Bounds on ground-state correlations in the ionic t–V model on the chain at n = 1/2

Spinless fermions move on an infinite one-dimensional lattice with sites A and B in each cell. Each cell's bonds, with the far end's cell offset in brackets, are A–B, B–A(1). Each site has two bonds.

  H = Σ_bonds [−t T_ij + V q_i q_j] + Σ_sites ε q_i,

with T_ij = c†_i c_j + h.c. and q_i = n_i − ½. Here t = 1 and V = 2; ε = −0.25 on A; ε = 0.25 on B. There are n = 1/2 fermions per site, or 1 per cell, and e is the ground-state energy per site. What can be proved about ⟨q(A0)⟩ and ⟨T(A0,B0)⟩ and about other local means, in any ground state averaged over the translations and point symmetries of H? Sites are named by position, so B1 is site B of cell 1.

Bounds and proved ranges are rounded outwards (lower ends down, upper ends up). Percentages and ratios come from the printed numbers.

Averaging also over the particle–hole symmetry changes none of the means bounded here. The state's expectation values (moments) have the given density, and obey four more kinds of constraint. Minimizing and maximizing a mean over all symmetric moments that do so is a semidefinite program, whose dual certifies the range.

Positivity: ⟨O†O⟩ ≥ 0 for every O on one bond, and for all linear combinations of the following. Operators are taken from windows: those of radius 0 to 15, counted in bonds, around the sites A0 B0 A1 B1 A2 B2 A3 B3 hold 8, 10, 12, 14, …, 36 and 38 sites. The largest supplies c_i. That of radius 6 supplies n_i; c†_i c_j; c_i c_j; q_i c_j; c†_i c_j c_k. Here a pair i, j is a bond; a triple i, j, k is any three connected sites. Adjoints are included. Positivity is also imposed for all O on the sites A0 B0 A1 B1 A2 B2. These involve 634 moments and give e ≥ −0.94669.

Energy: a ground state lies below every trial state. Uncorrelated sites, filled at random so as to minimize just the on-site terms, have energy −0.625. A Hartree–Fock state with about equal densities on equivalent sites gives e ≤ −0.93823. A matrix-product state of bond dimension 16 gives e ≤ −0.94560. So the moments' energy is held below −0.94560.

Stationarity: ⟨[H, O]⟩ = 0 for every number-conserving O. A search among O of low degree gave 17 independent equations with no new moments, raising the bound to −0.94667. An example follows.
O = c†_i c_j − h.c., with i = B1, j = A1, gives after merging equivalent terms
  −2⟨q(A1)⟩ + 2⟨q(B1)⟩ + 0.5⟨T(A1,B1)⟩ − ⟨T(A1,A2)⟩ + ⟨T(B0,B1)⟩ + 2⟨q(A1) T(B1,A2)⟩ − 2⟨q(B0) T(A1,B1)⟩ = 0.
From the best trial state's unrounded means these terms are about −0.60, −0.60, 0.26, 0.12, 0.12, 0.35 and 0.35, which cancel to two decimals. Without stationarity, the moments found at the lowest and highest ⟨q(A0)⟩ make it 0.07 and −0.09.

Stability: the state is a ground state of H − μN for some chemical potential μ, so ⟨O†[H − μN, O]⟩ ≥ 0. This is imposed for linear combinations of one-site operators from the window of radius 6. Particle–hole symmetry allows μ = 0, so they may add or remove particles. For Hermitian O it is the sum rule ⟨[O, [H, O]]⟩ ≥ 0:
  O = q(A0) gives 2⟨T(A0,B0)⟩ ≥ 0.

The table has the proved ranges as constraints are added, and then as some are weakened again.
constraints | ⟨q(A0)⟩ | ⟨T(A0,B0)⟩ | seconds
single bonds and energy | −0.4176 to 0.4725 | 0.3274 to 1.0000 | <0.1
positivity and energy | 0.2610 to 0.3195 | 0.5079 to 0.5496 | 11
+ stationarity | 0.2775 to 0.3038 | 0.5237 to 0.5352 | 11
+ stability | 0.2775 to 0.3038 | 0.5237 to 0.5352 | 10
all four, with the mean-field ceiling −0.93823 | 0.2334 to 0.3139 | 0.5104 to 0.5486 | 9
no energy ceiling | −0.2371 to 0.3165 | 0.0324 to 0.6056 | 8
no energy ceiling and no stability | −0.2437 to 0.3165 | −0.5847 to 0.6056 | 8
For ⟨q(A0)⟩, stationarity narrows the range by 55%. With no ceiling it is 21 times as wide. For ⟨T(A0,B0)⟩, stationarity narrows the range by 72%. With no ceiling it is 50 times as wide, and there stability cuts 52% of the range.

With all constraints, the proved ranges are these, beside uncertified values.
mean | bonds apart | proved range | best trial state | mean field
⟨q(A0)⟩ | 0 | 0.2775 to 0.3038 | 0.3009 | 0.3247
⟨T(A0,B0)⟩ | 1 | 0.5237 to 0.5352 | 0.5262 | 0.5141
⟨T(A0,B1)⟩ | 3 | −0.118 to −0.099 | −0.104 | −0.087
⟨q(A0) q(B0)⟩ | 1 | −0.1735 to −0.1701 | −0.1721 | −0.1715
⟨q(A0) q(B1)⟩ | 3 | −0.1043 to −0.0959 | −0.0999 | −0.1073

The ranges exclude the mean-field value of ⟨q(A0)⟩, ⟨T(A0,B0)⟩, ⟨T(A0,B1)⟩ and ⟨q(A0) q(B1)⟩. The energy itself is known to 0.33% of the 0.32060 gained over the uncorrelated sites: −0.94667 ≤ e ≤ −0.94560.